A Delsarte–Yudin test of the axes through a Reed–Solomon code of length 7 and dimension 2 over GF(9) as a ground state of 1/r⁴ on ℝP⁵⁵

N = 81 undirected axes in ℝ⁵⁶ act as classical particles. Two at an angle θ have the distance r = sin θ. The energy E sums 1/r⁴ over all 3240 pairs, and E₀ is its minimum. The candidate is the axes through the values of all polynomials of degree below 2 over GF(9) at 7 fixed points, with each symbol replaced by a vertex of a regular simplex in ℝ⁸ centred at 0 and the whole vector normalized.

Bounds are rounded outwards (lower ones down, upper ones up). Unlike other decimals, differences from a bound (also as percentages) use its printed value.

Words that differ in w places have the inner product 1 − (9/56)w. Any 2 symbols determine a word, so inclusion–exclusion counts its partners as 56 at w = 6, 24 at w = 7. For axes these inner products are squared.

With t = cos²θ, a pair has f(t) = 1/(1 − t)². The zonal polynomials of ℝP⁵⁵ are P₁ = (56t − 1)/55, P₂ = (1160t² − 116t + 1)/1045, P₃ = (15872t³ − 3720t² + 180t − 1)/12331, … Decimals are calculated from unrounded values, and then rounded.
t | partners n | f | P₁ | P₂ | P₃
1/784 | 56 | 614656/613089 | −13/770 | 0.00081716 | −6.2965×10⁻⁵
1/64 | 24 | 4096/3969 | −1/440 | −271/535040 | 13/166144
So E/N = ½ Σ n f = 40.455541. The candidate's structure factors S_k = 1 + Σ n P_k are S₁ = 0, S₂ = 1.0336, S₃ = 0.99835, so it's a 1-design. Any configuration's S_k are sums of squares, and for h = Σ c_k P_k,
2E/N = 81c₀ − h(1) + Σ n (f − h) + Σ_(k≥1) c_k S_k.
A bound needs h ≤ f and c₁, c₂, … ≥ 0.

Interpolating f at its own 1/784, 1/784, 1/64, 1/64 gives Newton coefficients 614656/613089, 2.0076726, 3.0741761, 4.174031, and h = 1.038805 + 2.3083566 P₁ + 3.5823657 P₂ + 3.2428161 P₃. It proves E₀/N ≥ 36.985, and misses the candidate by (c₂S₂ + c₃S₃)/2 ≈ 3.47.

With S₁ = 0 the 80 partners have the mean t = 5/896, so Jensen's inequality suggests a tangent nearby. At t = 1/179, f = 32041/31684 and f′ = 2.0338976, so the tangent is h = 1.0362246 + 1.997578 P₁. The slack f − h = (32041/2819876)(t − 1/179)²(268 − 179t)/(1 − t)² is nonnegative on [0, 1). Hence E₀/N ≥ (81c₀ − h(1))/2 ≈ (81 × 1.0362246 − 96123/31684)/2, and
40.45019 ≤ E₀/N ≤ 40.45555.

These bounds differ by 0.00536, which is 0.49% of the 1.10 saved over random positions. Of the slack, 29.7% comes from t = 1/784 and 70.3% from t = 1/64.